⁸⁵Mo in the p1/2–g9/2 shell model with a Gaussian force, spin 1/2

⁸⁵Mo is modelled as four protons and five neutrons outside an inert ⁷⁶Sr core, in the finite basis of the orbits 1p1/2 and 0g9/2 at ε = 0 and 0.9 MeV. They interact only through the force v exp(−r₁₂²/(0.8 b)²), for oscillator orbitals of length b, with v = −48, −32, −8 and 20 MeV in triplet-even, singlet-even, triplet-odd and singlet-odd states. Bound E, the lowest of the 501 levels with spin I = 1/2 and either parity.

Bounds are rounded outwards (lower ones down, upper ones up). Gaps come from the printed numbers.

Diagonal elements of the interaction V, in MeV:
p1/2–p1/2, J = 0, 1: −0.73, −1.25
p1/2–g9/2, J = 4, 5: −1.02, −0.60 (T = 0) and −0.12, −0.40 (T = 1)
g9/2–g9/2, J = 0…9: −1.45, −0.68, −0.63, −0.52, −0.33, −0.46, −0.23, −0.62, −0.19, −1.62
Between J = 0 pairs in p1/2, g9/2, V ≈ [−0.73, −0.40; −0.40, −1.45].

Average over all determinants of protons (p1/2)² (g9/2)², neutrons (p1/2)² (g9/2)³. Pair counts times means of the unrounded V, isospin 0 then 1, are 3·(−1.251) + 3·(−0.725) for p1/2–p1/2, 5·(−0.788) + 15·(−0.277) for p1/2–g9/2 and 3.3·(−0.924) + 6.7·(−0.307) for g9/2–g9/2. With Σε = 4.5, this centroid, taken without regard to spin, is −14.63.

H is the sum over 36 pairs of V + (ε₁ + ε₂)/8, whose lowest eigenvalues, with their (J, T), are at least −1.443 (0⁺, 1), −1.408 (1⁺, 0), −1.398 (9⁺, 0) and −0.908 (4⁻, 0). So E ≥ 36·(−1.443) ≥ −51.95. By Sasaki's bound one pair state holds at most (9 − 1)/2 = 4 pairs, so filling the multiplets gives E ≥ 12·(−1.443) + 12·(−1.408) + 12·(−1.398) ≥ −50.99.

Minimizing ⟨H⟩ over two-body density matrices that obey necessary conditions gives a lower bound. Coupled to good angular momentum, the matrix has 18 entries, with ⟨I²⟩ = 3/4 and ⟨T²⟩ ≥ 3/4. D, Q and G require ⟨O†O⟩ ≥ 0 for O = aa, a†a† and a†a, and T1 and T2 require ⟨O†O + OO†⟩ ≥ 0 for a†a†a† and a†a†a, in blocks labelled by the rank, parity and isospin of O. Where a row's optimum clearly violates a block not yet imposed, one is named.
conditions | blocks, largest size | E ≥ | gap | violated eigenvalue | time
D | 14, 2 | −49.94 | 1307% | G(1⁺, 0): −5.0 | 20 ms
DQ | 28, 2 | −48.02 | 1230% | G(1⁺, 0): −3.5 | 20 ms
DG | 38, 2 | −20.82 | 147% | Q(1⁺, 0): −0.10 | 40 ms
DQG | 52, 2 | −20.72 | 143% | T2(3/2⁻, 1/2): −0.26 | 40 ms
+T1 | 93, 5 | −20.71 | 142% | T2(3/2⁻, 1/2): −0.21 | 90 ms
+T2 | 140, 16 | −19.38 | 89% | – | 0.2 s
From above, diagonalization in the better parity sector (11,736 states, 0.7 s) gives −17.14. So −19.38 ≤ E ≤ −17.14 MeV, with the lower bound from the +T2 row, whose own certificate isn't printed. Gaps to that upper bound are shares of 2.51 MeV, the trial state's gain below the centroid.

In the trial state, the DQG certificate's squares make up its gap of 3.58 MeV (G 81%, D 13%, Q 6%). Of its 24 G blocks, these matter most. Listed, from unrounded values, are the lowest eigenvalue at the DQ optimum, the MeV lost if the block is dropped, its squares' value in the trial state, and the main transitions in its leading square.
block | eigenvalue | loss | value | transitions
(1⁺, 1) | −1.07 | 3.1 | 0.91 | 90% g9/2→g9/2, 10% p1/2→p1/2
(5⁻, 0) | −1.94 | 0.68 | 0.71 | 80% g9/2→p1/2, 20% p1/2→g9/2
(3⁺, 0) | −0.80 | 0.63 | 0.11 | 100% g9/2→g9/2
(1⁺, 0) | −3.50 | 0.41 | 0.35 | 70% p1/2→p1/2, 30% g9/2→g9/2
(0⁺, 1) | −0.32 | 0.25 | 0.52 | 78% p1/2→p1/2, 22% g9/2→g9/2
(7⁺, 0) | −1.05 | 0.15 | 0.18 | 100% g9/2→g9/2
(5⁺, 0) | −1.05 | 0.071 | 0.10 | 100% g9/2→g9/2

The orbits' occupations (uncertified), and the number of pairs in the fullest J = 0 isotriplet:
optimum | p1/2 | g9/2 | pairs
DQ | 2.00 | 7.00 | 22.00
DQG | 2.80 | 6.20 | 2.89
+T1 | 3.05 | 5.95 | 2.91
+T2 | 3.74 | 5.26 | 2.98
diagonalization | 2.76 | 6.24 | 2.40

The lowest level of each of these spins, with the same H, has these two lower bounds and upper bound:
I | DQG | +T2 | E ≤
1/2 | −20.72 | −19.38 | −17.14
3/2 | −20.71 | −19.37 | −17.24
5/2 | −20.70 | −19.36 | −17.50
7/2 | −20.68 | −19.33 | −18.13
9/2 | −20.65 | −19.29 | −18.23
11/2 | −20.62 | −19.24 | −17.75
13/2 | −20.59 | −19.17 | −17.71
These figures can't order I = 1/2, 3/2, 5/2, 7/2, 11/2 or 13/2 against I = 9/2.